Stretching zero-point energy of propionitrile

Consider the 8 bonds of propionitrile (SMILES CCC#N), leaving out all other motion: 1 is C–C (1.466 Å, a = 1.86 Å⁻¹); 2 is C–C (1.536 Å, a = 1.74 Å⁻¹); 3 is C–N (1.159 Å, a = 2.15 Å⁻¹); 4 and 5 are C–H (1.103 Å, a = 1.95 Å⁻¹); 6 and 7 are C–H (1.100 Å, a = 1.93 Å⁻¹); 8 is C–H (1.100 Å, a = 1.93 Å⁻¹). With Δrᵢ a bond's extension and aᵢ its Morse parameter, let xᵢ = aᵢΔrᵢ ∈ ℝ, pᵢ = −i∂/∂xᵢ and yᵢ = 1 − exp(−xᵢ). Wilson's kinetic matrix and B3LYP/def2-SVP force constants, rounded and without couplings under 0.4%, give symmetric matrices g and f. In cm⁻¹, H = p·gp + y·fy, with

p·gp = 9.72p₁² + 8.51p₂² + 12.1p₃² + 68.9(p₄² + p₅²) + 67.5(p₆² + p₇² + p₈²) − 3.6p₁p₂ − 11p₁p₃ − 3.1(p₁p₄ + p₁p₅) − 3.4(p₂p₄ + p₂p₅ + p₂p₆ + p₂p₇) − 3.2(p₂p₈ + p₆p₇) − 3p₄p₅ − 3.3(p₆p₈ + p₇p₈),
y·fy = 37800y₁² + 36700y₂² + 109000y₃² + 34500(y₄² + y₅²) + 36100(y₆² + y₇²) + 36000y₈² + 3900y₁y₂ + 1200(y₁y₃ + y₂y₄ + y₂y₅) + 1600(y₁y₄ + y₁y₅) − 570y₂y₃ + 940(y₂y₆ + y₂y₇) + 770y₂y₈ + 500y₄y₅ + 310y₆y₇.

Bound its lowest eigenvalue E. All claims are about this model, not about experiment.

Bounds, including any figure marked "at least", are rounded outwards (lower ones down, upper ones up); within lower bounds, ε and d·η/2 are rounded up, and the bonds' energies down. The percentages below come from the printed numbers.

Uncoupled, each bond would be a Morse oscillator with energy √(gᵢᵢfᵢᵢ) − gᵢᵢ/4, in all 603.718 + 556.726 + 1145.409 + 2·1524.543 + 2·1544.134 + 1541.971 = 9985.178. Since |2gᵢⱼpᵢpⱼ| ≤ ε(gᵢᵢpᵢ² + gⱼⱼpⱼ²) for ε = |gᵢⱼ|/√(gᵢᵢgⱼⱼ), and likewise for f, paying for the cross terms leaves the shares (0.174, 0.451, 0.492, 0.847, 0.847, 0.88, 0.88, 0.883) of the gᵢᵢ and (0.891, 0.871, 0.985, 0.952, 0.952, 0.982, 0.982, 0.989) of the fᵢᵢ. So E ≥ 238.24 + 349.3 + 797.98 + 2·1369.86 + 2·1436.26 + 1441.83 = 8439.59, and with one quantum in bond 1 the next level is at least 8913.54.

Completing a square with any vector field F(x) gives p·gp ≥ div F − F·g⁻¹F. Take F = N(y − η) for a matrix N with diagonal d, so that div F = Σdᵢ(1 − yᵢ), and put η = f⁻¹d/2. What remains is a quadratic form, and

E ≥ tr N − d·η/2 whenever f − Nᵀg⁻¹N ⪰ 0.

For N = diag(284.9, 349.8, 818.8, 1451.1, 1451.1, 1484.2, 1484.2, 1480.1) that matrix has the pivots 25700, 20900, 22600, 2890, 2160, 2760, 2150, 9.34, and E ≥ 8804.2 − 78.12. The choice N = √(gf) makes the matrix vanish. Its trace is half the sum of the harmonic frequencies 924.7, 1154.5, 2389.0, 3048.6, 3059.0, 3105.6, 3152.0, 3159.9, which before their rounding is at least 9996.67. It has d = (560.02, 547.77, 1128.51, 1540.73, 1540.73, 1560.33, 1560.33, 1558.26) and η = (0.00610, 0.00569, 0.00516, 0.0219, 0.0219, 0.0214, 0.0214, 0.0216), whose unrounded values give d·η/2 ≤ 90.25.

From above, take the product of exp(−bᵢ(1 − mᵢ)xᵢ + bᵢyᵢ), with b = (62.36, 65.67, 94.91, 22.38, 22.38, 23.13, 23.13, 23.09) and means ⟨y⟩ = m = (0.00671, 0.00581, 0.00525, 0.0219, 0.0219, 0.0215, 0.0215, 0.0216). Its energy is 4948.40 (kinetic) + 4947.77 (variances) + 90.88 (m·fm). Ritz's method multiplies it by polynomials in y. Each distance below is to the best opposite bound, 9906.42 or 9906.68, relative to the anharmonic correction 90.25.

method | bound | distance | time
N diagonal | ≥ 8726.08 | 1310% | 40 ms
N on bonds that meet (34 entries) | ≥ 9889.3 | 19% | 50 ms
N full (64 entries) | ≥ 9906.42 | 0.29% | 40 ms
degree 0 (1 function) | ≤ 9987.1 | 89% | 60 ms
degree 2 (45 functions) | ≤ 9911.4 | 5.5% | 70 ms
degree 4 (495 functions) | ≤ 9906.98 | 0.62% | 100 ms
degree 6 (3003 functions) | ≤ 9906.68 | 0.29% | 200 ms

Temple's inequality cannot start, since 8913.54 is 993 below the trial energy. So 9906.42 ≤ E ≤ 9906.68 for propionitrile, and the uncoupled value is too high by at least 78.

Forcing some entries of N to zero, and maximizing its trace again, shows what the 5 kinds of pair with the largest |NᵢⱼNⱼᵢ| are worth; the loss is the fall in the lower bound. Couplings are relative to the geometric mean of the diagonal, and the correlation of the y's is the Ritz state's.

pairs | bonds | in g | in f | correlation | loss
(1,3) | C–C, C–N | −0.507 | 0.009 | −0.265 | 430
(1,2) | C–C, C–C | −0.198 | 0.052 | −0.137 | 80
(2,8) | C–C, C–H | −0.067 | 0.011 | −0.035 | 45
(2,6) (2,7) | C–C, C–H | −0.071 | 0.013 | −0.038 | 70
(6,8) (7,8) | C–H, C–H | −0.024 | 0 | −0.012 | 54

For other masses, recalculate the full N, and the Ritz value at degree 6 with b and m adapted to the new g. A deuteron on bond 4 makes g₄₄ = 37.12 and 9501.95 ≤ E ≤ 9502.21. A deuteron on bond 6 makes g₆₆ = 36.37 and 9497.78 ≤ E ≤ 9498.04. A deuteron on bond 8 makes g₈₈ = 36.37 and 9498.52 ≤ E ≤ 9498.77. In this model deuterium therefore prefers bond 6 (C–H), by at least 0.48 cm⁻¹.

Gaps and ratios use the printed bounds unless stated. Intermediate decimals and uncertified values are each rounded from full precision. The final lower bound is that of the full N, kept to eight decimals.